Bounds on the strength of the ¹A₁ → ¹B₁ line of F₂BH

F₂BH is planar (yz), with B–H in that order along the twofold axis z. It has B–F = 1.32 Å, B–H = 1.20 Å and ∠FBH = 121°. Ĥ is the Coulomb Hamiltonian of 16 electrons (8 more are frozen) in 11 orbitals: 2b₂² 4a₁² 3b₂² 5a₁² 1b₁² 1a₂² 4b₂² 6a₁² of Hartree–Fock (RHF) in cc-pVDZ, and the lowest 3 of the 4 virtual combinations closest to the STO-3G space. Its rounded integrals define a finite-basis problem, not the continuum one. Energies are in mEh, with totals counted from E(RHF) = −224.266 Eh. The Fock levels are 2b₂ −1623 (86% on F), 4a₁ −829 (80% on F), 3b₂ −764 (86% on F), 5a₁ −745 (70% on F), 1b₁ −715 (85% on F), 1a₂ −660 (100% on F), 4b₂ −653 (100% on F), 6a₁ −556 (44% on H), 2b₁ 236 (85% on B), 7a₁ 535 (61% on B) and 5b₂ 651 (73% on B). Percentages are uncertified weights of orbitals on sets of like atoms and, below, of vectors in excitations i → a of the RHF determinant (only the largest are listed). The active orbitals are then relaxed to minimize the mean energy of the two states below (CASSCF), and keep their names.

ψ₀ is the lowest of 2351 ¹A₁ states and ψ₁ the lowest of 2224 ¹B₁ states (in C₂v), ω above it. Bound T = |⟨ψ₁|Σx|ψ₀⟩|, with the sum over electrons, in bohr, and this component's oscillator strength f = ⅔ωT² (ω in Eh), given sharp floors under the next level of each symmetry. The trial pairs φ₀, φ₁ start from the determinant with RHF's occupations and its best combination of single excitations (rank 0/1), and are improved by configuration interaction up to the given excitation ranks. Bounds are rounded outwards. Widths are taken from the printed bounds; other table entries, intermediate steps and diagnostics use unrounded values.

As an exception, the bounds on f come from the printed ones on T and ω. The sines s₀ and s₁ and the margin e are rounded up, and the percentage after “at least” down.

ψ₁ is 93% 6a₁ → 2b₁. The second levels, rounded down and proved by untimed Cholesky factorizations, are β = 462 for ¹A₁ (90% 1b₁ → 2b₁) and 457 for ¹B₁ (89% 5a₁ → 2b₁). Filling the highest eigenvalues of x in these orbitals, 0.92, 0.59, 0.1, 0, 0, 0, 0 and 0, with 16 electrons gives ‖Σx‖ ≤ 3.3.

A trial state with mean energy E and spread σ is within an angle tan θ ≤ σ/(β − E) of its target; call the resulting sines s₀ and s₁. Let t = |⟨φ₁|Σx|φ₀⟩|, and let Δ_j = √(‖Σx φ_j‖² − t²) be the size of whatever else the operator makes of φ_j. Splitting each ψ along and across its φ, Cauchy–Schwarz puts T within e = s₁Δ₀ + s₀Δ₁ + s₀s₁‖Σx‖ of t cos θ₀ cos θ₁.

At rank 3/4, tan θ₀ ≤ 54.06/(462 + 52.3) and tan θ₁ ≤ 31.23/(457 − 300.9), so s₀ = 0.105 and s₁ = 0.197. There t = 0.4885, Δ₀ = 0.870 (60% 4a₁ → 2b₁ and 25% 5a₁ → 2b₁) and Δ₁ = 0.957 (40% 6a₁² → 2b₁² and 27% 6a₁ → 7a₁). So e = 0.197×0.870 + 0.105×0.957 + 0.105×0.197×3.3 ≈ 0.34, and T lies between 0.9752×0.4885 − e and 0.4885 + e, in [0.13, 0.83]. Temple's corrections σ²/(β − E) are 5.68 and 6.25, which put ω in [346, 359] about E₁ − E₀ = 353.2.
trial pair | dimensions | ms | t | Δ₀ | Δ₁ | s₀ | s₁ | T | ω | f
rank 0/1 | 1/5 | 0.4 | 0.5910 | 0.842 | 1.03 | 0.626 | 0.979 | [0, 4.1] | [−1441, 662] | ≤ 7.5
rank 2/3 | 94/424 | 17 | 0.4909 | 0.870 | 0.959 | 0.187 | 0.448 | [0, 1.4] | [314, 372] | [0, 0.49]
rank 3/4 | 445/1194 | 290 | 0.4885 | 0.870 | 0.957 | 0.105 | 0.197 | [0.13, 0.83] | [346, 359] | [0, 0.17]
rank 4/5 | 1269/1944 | 1800 | 0.4879 | 0.869 | 0.958 | 0.0230 | 0.0316 | [0.43, 0.54] | [353.50, 353.94] | [0.043, 0.069]
rank 5/6 | 2031/2224 | 3600 | 0.4878 | 0.869 | 0.958 | 0.00477 | <10⁻⁷ | [0.4832, 0.4925] | [353.675, 353.688] | [0.0550, 0.0572]

At rank 4/5, 53% of e comes from the upper state's angle alone; the upper state is 156 below its β, and the lower one 515. At rank 5/6, where one trial state is all but exact, T's interval, of first order in the errors, is 1.9% of its middle wide, while ω's, of second order, is 0.0037%. This space has no diffuse or outer correlating orbitals, so the real line can lie far from the model's. The starting pair gives f = 0.0858, at least 50% too high.

Varying B–F, with new orbitals, rank 5/6 gives (omitting any geometry where the exact T or ω is too small, or ψ₁ is far from the starting φ₁):
B–F | upper state | s₀ | s₁ | T | ω
1.32 Å | 93% 6a₁ → 2b₁ | 0.00477 | <10⁻⁷ | [0.4832, 0.4925] | [353.675, 353.688]
1.50 Å | 88% 6a₁ → 2b₁ | 0.00727 | <10⁻⁷ | [0.295, 0.310] | [309.830, 309.852]
1.80 Å | 75% 6a₁ → 2b₁ | 0.0158 | <10⁻⁷ | [0.038, 0.068] | [226.900, 226.966]
2.10 Å | 67% 1b₁ → 7a₁ and 11% 1a₂ → 5b₂ | 0.0400 | <10⁻⁷ | [0.17, 0.28] | [141.89, 142.11]

So T is lower at 1.80 Å than at any other value shown. The energy ω falls at each step from 1.32 Å to 2.10 Å.